Weighted cluster bounds for the attractive Hubbard model on the chain of linked squares at n = 1

Spin-½ electrons move on an infinite one-dimensional lattice with sites A, B, C and D in each cell. Each cell's bonds, with the far end's cell offset in brackets, are of two types:
  α (in squares): A–B, A–C, B–D, C–D
  β (links): D–A(1)
Coordination numbers are 3 for A and D, and 2 for B and C.

  H = −Σ_bonds t T_ij + Σ_sites (U/2) q_i²,

with T_ij = Σ_σ (c†_iσ c_jσ + h.c.) and q_i = n_i − 1. Here t = 1 and U = −2. There is n = 1 electron per site, and e is the ground-state energy per site. How well do clusters of 2 to 8 sites, and stars, bound e from below?

Bounds are rounded outwards (lower ones down, upper ones up), and levels are rounded down unless marked “about”. Unless stated otherwise, gaps and percentages come from the printed numbers.

Single bonds. Sharing each site's terms equally among its bonds writes H as a sum of two-site operators h.
  α, 4 per cell (1 = A, 2 = B): h = −T_12 − (1/3) q_1² − 0.5 q_2². Its covalent and even ionic singlets form [[0, −2], [−2, −5/6]]. With N = 0 to 4 electrons the lowest levels are −5/6, −5/12 − (1/12)√145 ≥ −1.4202, −5/12 − (1/12)√601 ≥ −2.4597, −5/12 − (1/12)√145 ≥ −1.4202 and −5/6.
  β, 1 per cell (1 = D, 2 = A): h = −T_12 − (1/3)(q_1² + q_2²). Its covalent and even ionic singlets form [[0, −2], [−2, −2/3]]. The levels are −2/3, −4/3, −1/3 − (1/3)√37 ≥ −2.3610, −4/3 and −2/3.
The minima add, so e ≥ [4 × (−2.4597) − 2.361]/4 ≥ −3.0500.

Stars. Give each site its own terms and half of each of its bonds. Its neighbours then enter through a single orbital 2, with hopping ½√(Σt²).
  A and D: Σt² = 3 × 1², so h = −√0.75 T_12 − q_1², with lowest levels −1, −1.5, −0.5 − 0.5√13 ≥ −2.3028, −1.5 and −1 for N = 0 to 4.
  B and C: Σt² = 2 × 1², so h = −√0.5 T_12 − q_1², with lowest levels −1, −0.5 − 0.5√3 ≥ −1.3661, −2, −0.5 − 0.5√3 ≥ −1.3661 and −1 for N = 0 to 4.
So e ≥ [2 × (−2.3028) + 2 × (−2.0000)]/4 = −2.1514.

Upper bounds come from trial states. Uncorrelated sites, filled at random so as to minimize just the on-site terms, have energy −1. A BCS state (on-site pair amplitudes up to 0.33) gives e ≤ −1.8182. Matrix-product states of bond dimension 16, 40 and 100 give e ≤ −1.8499, −1.8521 and −1.8529. A gap is the distance from a lower bound to −1.8529, relative to the energy −1 + 1.8529 = 0.8529 gained over the uncorrelated sites.

Anderson's clusters. Averaging a ground state over the lattice's symmetries keeps its energy and gives equivalent terms equal means. The equivalent sites are A ~ D and B ~ C. So if a cluster operator h has the same total coefficient, for each type of term, as one cell of H, then 4e = ⟨h⟩, which is at least the lowest level λ of h over all sectors of particle number and Sᶻ. Particle–hole symmetry makes a chemical potential unnecessary. A cluster's means refer to the lowest state of h, or to a mixture if there are several. The table gives the lower bound on e when each total is shared equally, and when the shares are optimized. Sites are named by position, so B1 is site B of cell 1.
row | sites | shape | bonds | largest sector | equal weights | optimized | gap | seconds
(a) | B0 D0 A1 | path | 1α 1β | 9 | −2.7094 | −2.6196 | 90% | <0.1
(b) | B0 C0 D0 A1 | star | 2α 1β | 36 | −2.2053 | −2.1207 | 31% | <0.1
(c) | A0 B0 C0 D0 A1 | 4-ring, one dangling site | 4α 1β | 100 | −2.0226 | −1.9725 | 14% | 0.1
(d) | D0 A1 B1 C1 D1 A2 | 4-ring, two dangling sites | 4α 2β | 400 | −1.9384 | −1.9064 | 6.3% | 0.2
(e) | A0 B0 C0 D0 A1 B1 C1 | 4-ring, three dangling sites | 6α 1β | 1225 | −1.9659 | −1.9116 | 6.9% | 1
(f) | A0 B0 C0 D0 A1 B1 C1 D1 | two 4-rings | 8α 1β | 4900 | −1.9818 | −1.9042 | 6.0% | 3
With equal weights (e) and (f) each lose to some smaller cluster. Optimized, (d) with 6 sites beats every equal-weight row.

Number the sites as listed, from 1. Row (a) has bonds α 12, β 23. Its optimized weights round to
  h = −4 T_12 − T_23 − 2.01 q_2² + 0.01 q_3² − 2 q_1².
With 0, 1, 2, … electrons the lowest levels are about −4.00, −6.23, −10.477, −10.480, −10.477, −6.23, −4.00. The proved minimum gives e ≥ −10.4800/4 = −2.6200. A separate certificate, not shown, has less rounded coefficients, and its own minimum over all particle numbers gives −2.6196.

Row (c) has bonds α 12 13 24 34, β 45. Its optimized weights round to
  h = −1.28(T_12 + T_13)/2 − 2.72(T_24 + T_34)/2 − T_45 − 0.21 q_1² − 1.62 q_4² − 0.17 q_5² − 2(q_2² + q_3²)/2.
The levels are about −4.00, −5.26, −7.31, −7.50, −7.890, −7.50, −7.890, −7.50, −7.31, −5.26, −4.00. The proved minimum gives e ≥ −7.8899/4 ≥ −1.9725.

Row (d) has bonds α 23 24 35 45, β 12 56. Its optimized weights round to
  h = −4(T_23 + T_24 + T_35 + T_45)/4 − (T_12 + T_56)/2 + 0.1(q_1² + q_6²)/2 − 2.1(q_2² + q_5²)/2 − 2(q_3² + q_4²)/2.
The levels are about −4.00, −5.10, −6.81, −7.14, −7.625, −7.626, −7.625, −7.626, −7.625, −7.14, −6.81, −5.10, −4.00. The proved minimum gives e ≥ −7.6261/4 ≥ −1.9066. A separate certificate with less rounded coefficients gives −1.9064.

Row (f) has bonds α 12 13 24 34 56 57 68 78, β 45. In its certificate, h is the sum over rows of the coefficient times the average of the operators.
operators | equal share | mean at equal shares (uncertified) | optimized coefficient, rounded
T_ij on α bonds, total −4:
  T_12, T_13, T_68, T_78 | 1/2 | 1.19 | −1.21
  T_24, T_34, T_56, T_57 | 1/2 | 0.56 | −2.79
q_i² on A and D, total −2:
  q_1², q_8² | 1/2 | 0.66 | −0.1
  q_4², q_5² | 1/2 | 0.59 | −1.9
The terms that leave no choice add −T_45 − 2(q_2² + q_3² + q_6² + q_7²)/4.
The levels are about −4.00, −4.88, −6.28, −6.74, −7.38, −7.46, −7.601, −7.47, −7.617, −7.47, −7.601, −7.46, −7.38, −6.74, −6.28, −4.88, −4.00. The proved minimum gives e ≥ −7.6166/4 ≥ −1.9042. Equal weights let ⟨T_12⟩ exceed ⟨T_24⟩ by 0.63, and the optimum brings both to about 0.92.

Reweighting (f) gains 0.0776, or 60% of its gap at equal weights. By the unrounded bounds of separate runs, reweighting only T_ij gives 66% of that gain and only q_i² gives 4%.

The gap 0.0513 of (f) splits among the terms of H by the difference of their uncertified means:
term | coefficient per site | mean in the bound | in the best trial state | part of the gap
T_ij on α bonds | −1 | 0.920 | 0.889 | 0.031
T_ij on β bonds | −0.25 | 1.203 | 1.078 | 0.031
q_i² on A and D | −0.5 | 0.622 | 0.636 | −0.007
q_i² on B and C | −0.5 | 0.745 | 0.752 | −0.004

Result: −1.9042 ≤ e ≤ −1.8529, a gap of 6.0%. The lower bound comes from row (f), as worked above. The best mean-field energy found, −1.8182, is too high by 0.0347 to 0.0860.